Which excitation classes a density-matrix bound needs: OsO₄, (10e, 10o)

The model geometry is Td, with these bond lengths in Å: each Os–O 1.71. H is the Coulomb Hamiltonian of 10 electrons in the 10 natural orbitals of a ¹A₁ CASSCF/def2-SVP (core potential on Os) solution, with 19 inner orbitals (8 a₁, 1 a₂, 5 b₁, 5 b₂) kept full. This finite model is defined by its integrals in double precision, and its lower bounds say nothing about the continuum.

Orbitals (C2v labels; main atomic weights):
1 (a₁): π(Os–O2, Os–O3); O2/O3 2p 70%, Os 5d 24%
2 (a₁): σ(Os–O2, Os–O3); O2/O3 2p 76%, Os 5d 18%
3 (b₁): σ(Os–O2, Os–O3); O2/O3 2p 69%, Os 5d 26%
4 (a₂): π(Os–O2, Os–O3); O2/O3 2p 65%, Os 5d 24%
5 (b₂): nonbonding; O2/O3 2p 87%
6 (a₂): π*(Os–O); Os 5d 44%, O2/O3 2p 34%
7 (a₁): mixed; Os 5d 42%, O2/O3 2p 34%, non-valence 10%
8 (b₁): σ*(Os–O2, Os–O3); Os 5d 42%, O2/O3 2p 35%, non-valence 12%
9 (b₂): σ*(Os–O1, Os–O4); Os 5d 33%, O1/O4 2p 21%, non-valence 33%
10 (a₁): π*(Os–O1, Os–O4); Os 5d 33%, O1/O4 2p 20%, non-valence 26%

The determinant Φ with occupations |2222200000⟩ lies at −388.8228 hartree. E is H's lowest singlet eigenvalue, in millihartree (mEh) from there, and −E will be called the correlation energy. If operators are sorted by whether each index is filled or empty in Φ, which classes tighten the lower bound?

Energy bounds are rounded outwards (lower ones down, upper ones up). The gaps and percentages that follow come from the printed numbers.

⟨H⟩ is linear in the one- and two-electron density matrices (the moments), so its minimum under conditions that every state obeys is a lower bound, here certified in interval arithmetic. The minimizing moments are called the optimum. With annihilators a, occupations n = a†a and their total N, ⟨B†B⟩ ≥ 0 for any linear combination B of monomials aa (D), a†a† (Q) or a†a (G). For aaa (T1) or a†aa (T2), the three-electron terms cancel in ⟨B†B + BB†⟩ ≥ 0. The moments are spin-invariant, and obey the sum rules ⟨X(N − 10)⟩ = ⟨XS_z⟩ = 0 for X = 1 or a†a.

Full CI (4,956 ¹A₁ functions) gives a state Ψ with the leading weights |2222200000⟩ 0.870, |2221110010⟩ 0.013, |2122110100⟩ 0.0089, |2212111000⟩ 0.0086, |2112201100⟩ 0.0084, |2222020000⟩ 0.0081 and occupations 1.966, 1.947, 1.941, 1.936, 1.930, 0.094, 0.062, 0.061, 0.040, 0.023. Ψ proves E ≤ −226.237 and is numerically exact, so a lower bound's gap to that is its own slack. DQG gives E ≥ −243.05 in 0.4 s, a gap of 16.813 mEh, or 7.4% of the correlation energy.

Write o for an annihilator on the filled orbitals 1, 2, 3, 4 and 5, and v for one on the empty 6, 7, 8, 9 and 10. The column Φ has ⟨B†B⟩, or ⟨B†B + BB†⟩, in Φ for a monomial B on distinct spin orbitals. Moments are uncertified. Barring one class of monomials from the B of DQG gives:
class | monomials | Φ | E ≥ without it | factor on the gap
oo (D) | C(10,2) = 45 | 1 | −247.7 | ×1.28
ov (D) | 10×10 = 100 | 0 | −244.94 | ×1.11
vv (D) | C(10,2) = 45 | 0 | −248.4 | ×1.32
o†o† (Q) | C(10,2) = 45 | 0 | −248.5 | ×1.32
o†v† (Q) | 10×10 = 100 | 0 | −245.55 | ×1.15
v†v† (Q) | C(10,2) = 45 | 1 | −248.4 | ×1.32
o†o (G) | 10×10 = 100 | 0 | −1278 | ×62.6
o†v (G) | 10×10 = 100 | 0 | −1570 | ×79.9
v†o (G) | 10×10 = 100 | 1 | −1562 | ×79.4
v†v (G) | 10×10 = 100 | 0 | −1227 | ×59.5

Without vv, the optimum violates D, for example on orbitals 4 [π(Os–O2, Os–O3)], 6 [π*(Os–O)] and 8 [σ*(Os–O2, Os–O3)]. Take B₁ = a₄↓a₄↑, B₂ = a₆↓a₆↑ and B₃ = a₈↓a₈↑.
rounded mean of | Ψ | optimum
B₁†B₁ = n₄↑n₄↓ | 0.947 | 0.946
B₂†B₂ = n₆↑n₆↓ | 0.020 | 0.017
B₃†B₃ = n₈↑n₈↓ | 0.009 | 0.008
B₁†B₂ = a†₄↑a†₄↓a₆↓a₆↑ | −0.088 | −0.115
B₁†B₃ = a†₄↑a†₄↓a₈↓a₈↑ | −0.011 | −0.054
B₂†B₃ = a†₆↑a†₆↓a₈↓a₈↑ | 0.003 | −0.005
For B = B₁ + 4B₂ + 4B₃, the last column gives ⟨B†B⟩ = 0.946 + 16×0.017 + 16×0.008 − 8×0.115 − 8×0.054 − 32×0.005 = −0.166, against 0.715 in Ψ.

Without o†o†, the optimum violates Q, for example on orbitals 4 [π(Os–O2, Os–O3)], 5 [nonbonding] and 6 [π*(Os–O)]. Take B₁ = a†₆↑a†₆↓, B₂ = a†₄↑a†₄↓ and B₃ = a†₅↑a†₅↓.
rounded mean of | Ψ | optimum
B₁†B₁ = (1−n₆↑)(1−n₆↓) = 1 − n₆↑ − n₆↓ + n₆↑n₆↓ | 0.926 | 0.924
B₂†B₂ = (1−n₄↑)(1−n₄↓) = 1 − n₄↑ − n₄↓ + n₄↑n₄↓ | 0.011 | 0.016
B₃†B₃ = (1−n₅↑)(1−n₅↓) = 1 − n₅↑ − n₅↓ + n₅↑n₅↓ | 0.013 | 0.010
B₁†B₂ = a₆↓a₆↑a†₄↑a†₄↓ = a†₄↑a†₄↓a₆↓a₆↑ | −0.088 | −0.116
B₁†B₃ = a₆↓a₆↑a†₅↑a†₅↓ = a†₅↑a†₅↓a₆↓a₆↑ | −0.090 | −0.109
B₂†B₃ = a₄↓a₄↑a†₅↑a†₅↓ = a†₅↑a†₅↓a₄↓a₄↑ | 0.011 | −0.005
For B = B₁ + 3B₂ + 3B₃, the last column gives ⟨B†B⟩ = 0.924 + 9×0.016 + 9×0.010 − 6×0.116 − 6×0.109 − 18×0.005 = −0.282, against 0.272 in Ψ.

Without o†v, the optimum violates G, for example on orbitals 4 [π(Os–O2, Os–O3)], 5 [nonbonding], 6 [π*(Os–O)] and 9 [σ*(Os–O1, Os–O4)]. Take B₁ = a†₆↑a₄↑, B₂ = a†₆↓a₄↓ and B₃ = a†₅↑a₉↑.
rounded mean of | Ψ | optimum
B₁†B₁ = n₄↑(1−n₆↑) = n₄↑ − n₄↑n₆↑ | 0.944 | 0.780
B₂†B₂ = n₄↓(1−n₆↓) = n₄↓ − n₄↓n₆↓ | 0.944 | 0.780
B₃†B₃ = (1−n₅↑)n₉↑ = n₉↑ − n₅↑n₉↑ | 0.012 | 0.175
B₁†B₂ = a†₄↑a₆↑a†₆↓a₄↓ = −a†₄↑a†₆↓a₆↑a₄↓ | 0.009 | 0.015
B₁†B₃ = a†₄↑a₆↑a†₅↑a₉↑ = a†₄↑a†₅↑a₉↑a₆↑ | −0.001 | −0.335
B₂†B₃ = a†₄↓a₆↓a†₅↑a₉↑ = a†₄↓a†₅↑a₉↑a₆↓ | −0.059 | −0.352
For B = B₁ + B₂ + 2B₃, the last column gives ⟨B†B⟩ = 0.780 + 0.780 + 4×0.175 + 2×0.015 − 4×0.335 − 4×0.352 = −0.458, against 1.714 in Ψ.

Now add one three-index class to DQG. An eigenvalue is the least value of a condition's mean square over B with coefficients of norm 1, here at the DQG optimum (– if above −10⁻⁵).
class | monomials | Φ | eigenvalue | E ≥ | gap closed
ooo (T1) | C(10,3) = 120 | 1 | – | −243.05 | 0%
oov (T1) | C(10,2)×10 = 450 | 0 | −0.0080 | −240.76 | 14%
ovv (T1) | 10×C(10,2) = 450 | 0 | −0.0084 | −240.24 | 17%
vvv (T1) | C(10,3) = 120 | 1 | – | −243.05 | 0%
o†oo (T2) | 10×C(10,2) = 450 | 0 | – | −243.05 | 0%
o†ov (T2) | 10×10×10 = 1000 | 0 | −0.0060 | −241.25 | 11%
o†vv (T2) | 10×C(10,2) = 450 | 1 | – | −243.05 | 0%
v†oo (T2) | 10×C(10,2) = 450 | 1 | – | −243.05 | 0%
v†ov (T2) | 10×10×10 = 1000 | 0 | −0.0060 | −241.49 | 9.3%
v†vv (T2) | 10×C(10,2) = 450 | 0 | – | −243.05 | 0%

Within ovv, the DQG optimum violates T1, for example on orbitals 1 [π(Os–O2, Os–O3)], 2 [σ(Os–O2, Os–O3)], 8 [σ*(Os–O2, Os–O3)] and 10 [π*(Os–O1, Os–O4)]. Take B₁ = a₁₀↑a₈↑a₂↑ and B₂ = a₁₀↑a₈↑a₁↑ (braces are anticommutators).
rounded mean of | Ψ | DQG
{B₁†, B₁} = n₂↑n₈↑n₁₀↑ + (1−n₂↑)(1−n₈↑)(1−n₁₀↑) = 1 − n₂↑ − n₈↑ − n₁₀↑ + n₂↑n₈↑ + n₂↑n₁₀↑ + n₈↑n₁₀↑ | 0.0089 | 0.0094
{B₂†, B₂} = n₁↑n₈↑n₁₀↑ + (1−n₁↑)(1−n₈↑)(1−n₁₀↑) | 0.0076 | 0.0081
{B₁†, B₂} = [n₈↑n₁₀↑ − (1−n₈↑)(1−n₁₀↑)]a†₂↑a₁↑ = −(1 − n₈↑ − n₁₀↑)a†₂↑a₁↑ | −0.0075 | −0.0126
In the last column the cross term's size exceeds the Cauchy–Schwarz limit √(0.0094×0.0081) = 0.0087. For B = B₁ + B₂, ⟨B†B + BB†⟩ = 0.0094 + 0.0081 − 2×0.0126 = −0.0077, against 0.0015 in Ψ. Alone, this 2×2 block gives E ≥ −242.88, closing 1.0% of the gap.

Two classes in the same B also bring their cross terms. The best six of the 21 pairs within T1 or T2:
pair | their separate shares | E ≥ | gap closed
o†ov with v†vv | 11% and 0% | −237.88 | 31%
o†oo with v†ov | 0% and 9.3% | −238.19 | 29%
oov with ovv | 14% and 17% | −238.54 | 27%
ovv with ooo | 17% and 0% | −239.10 | 23%
o†ov with v†ov | 11% and 9.3% | −239.42 | 22%
oov with vvv | 14% and 0% | −239.64 | 20%

Across o†ov and v†vv, the DQG optimum violates T2, for example on orbitals 1 [π(Os–O2, Os–O3)], 3 [σ(Os–O2, Os–O3)], 5 [nonbonding], 6 [π*(Os–O)], 7 [mixed], 9 [σ*(Os–O1, Os–O4)] and 10 [π*(Os–O1, Os–O4)]. Take B₁ = a†₃↓a₉↑a₅↑, B₂ = a†₁↓a₆↑a₅↑, B₃ = a†₇↓a₉↑a₆↑ and B₄ = a†₁₀↓a₉↑a₆↑.
rounded mean of | Ψ | DQG
{B₁†, B₁} = (1−n₃↓)n₅↑n₉↑ + n₃↓(1−n₅↑)(1−n₉↑) = n₃↓ − n₃↓n₅↑ − n₃↓n₉↑ + n₅↑n₉↑ | 0.0211 | 0.0227
{B₂†, B₂} = (1−n₁↓)n₅↑n₆↑ + n₁↓(1−n₅↑)(1−n₆↑) | 0.0129 | 0.0128
{B₃†, B₃} = n₆↑(1−n₇↓)n₉↑ + (1−n₆↑)n₇↓(1−n₉↑) | 0.0212 | 0.0121
{B₄†, B₄} = n₆↑n₉↑(1−n₁₀↓) + (1−n₆↑)(1−n₉↑)n₁₀↓ | 0.0084 | 0.0083
{B₁†, B₂} = −[n₅↑ + (1−n₅↑)]a†₁↓a†₉↑a₆↑a₃↓ = −a†₁↓a†₉↑a₆↑a₃↓ | 0.0005 | −0.0005
{B₁†, B₃} = [n₉↑ + (1−n₉↑)]a†₅↑a†₇↓a₆↑a₃↓ = a†₅↑a†₇↓a₆↑a₃↓ | −0.0111 | −0.0143
{B₁†, B₄} = [n₉↑ + (1−n₉↑)]a†₅↑a†₁₀↓a₆↑a₃↓ = a†₅↑a†₁₀↓a₆↑a₃↓ | 0.0011 | 0.0000
{B₂†, B₃} = −[n₆↑ + (1−n₆↑)]a†₅↑a†₇↓a₉↑a₁↓ = −a†₅↑a†₇↓a₉↑a₁↓ | 0.0065 | 0.0066
{B₂†, B₄} = −[n₆↑ + (1−n₆↑)]a†₅↑a†₁₀↓a₉↑a₁↓ = −a†₅↑a†₁₀↓a₉↑a₁↓ | 0.0057 | 0.0065
{B₃†, B₄} = −[n₆↑n₉↑ − (1−n₆↑)(1−n₉↑)]a†₁₀↓a₇↓ = (1 − n₆↑ − n₉↑)a†₁₀↓a₇↓ | 0.0000 | −0.0033
For B = B₁ − B₂ + 2B₃ + B₄, the last column gives ⟨B†B + BB†⟩ = 0.0227 + 0.0128 + 4×0.0121 + 0.0083 + 2×0.0005 − 4×0.0143 + 2×0.0000 − 4×0.0066 − 2×0.0065 − 4×0.0033 = −0.0166, against 0.0466 in Ψ. Alone, this 4×4 block gives E ≥ −243.02, closing 0.2% of the gap.

Across o†oo and v†ov, the DQG optimum violates T2, for example on orbitals 2, 3 [σ(Os–O2, Os–O3)], 7 [mixed] and 8 [σ*(Os–O2, Os–O3)]. Take B₁ = a†₈↓a₇↑a₃↑, B₂ = a†₇↓a₈↑a₃↑ and B₃ = a†₃↓a₃↑a₂↑.
rounded mean of | Ψ | DQG
{B₁†, B₁} = n₃↑n₇↑(1−n₈↓) + (1−n₃↑)(1−n₇↑)n₈↓ = n₈↓ + n₃↑n₇↑ − n₃↑n₈↓ − n₇↑n₈↓ | 0.0179 | 0.0207
{B₂†, B₂} = n₃↑(1−n₇↓)n₈↑ + (1−n₃↑)n₇↓(1−n₈↑) | 0.0146 | 0.0129
{B₃†, B₃} = n₂↑n₃↑(1−n₃↓) + (1−n₂↑)(1−n₃↑)n₃↓ | 0.0156 | 0.0113
{B₁†, B₂} = −[n₃↑ + (1−n₃↑)]a†₇↑a†₇↓a₈↓a₈↑ = −a†₇↑a†₇↓a₈↓a₈↑ | −0.0055 | −0.0087
{B₁†, B₃} = −[n₃↑ + (1−n₃↑)]a†₃↓a†₇↑a₈↓a₂↑ = −a†₃↓a†₇↑a₈↓a₂↑ | 0.0048 | 0.0052
{B₂†, B₃} = −[n₃↑ + (1−n₃↑)]a†₃↓a†₈↑a₇↓a₂↑ = −a†₃↓a†₈↑a₇↓a₂↑ | 0.0077 | 0.0096
For B = B₁ + 2B₂ − 2B₃, the last column gives ⟨B†B + BB†⟩ = 0.0207 + 4×0.0129 + 4×0.0113 − 4×0.0087 − 4×0.0052 − 8×0.0096 = −0.0149, against 0.0359 in Ψ. Alone, this 3×3 block gives E ≥ −243.03, closing 0.1% of the gap.

From the best pair, classes are added according to the eigenvalue that they expose at the last optimum.
added | eigenvalue | spin-adapted operators | E ≥ | gap over −E | DQG gap closed | seconds
o†ov, v†vv | −0.011 | 550 | −237.88 | 5.1% | 31% | 1.0
v†ov | −0.0038 | 925 | −236.55 | 4.6% | 39% | 2.4
v†oo | −0.0041 | 1100 | −232.05 | 2.6% | 65% | 3.7
o†oo | −0.0014 | 1275 | −229.39 | 1.4% | 81% | 5.6
o†vv | −0.00035 | 1450 | −228.175 | 0.86% | 88% | 7.0
ooo, oov, ovv, vvv | not calculated | 1900 | −228.175 | 0.86% | 88% | 8.1

With 29% of the operators, o†ov and v†vv bring 35% of what all of T1 and T2 bring.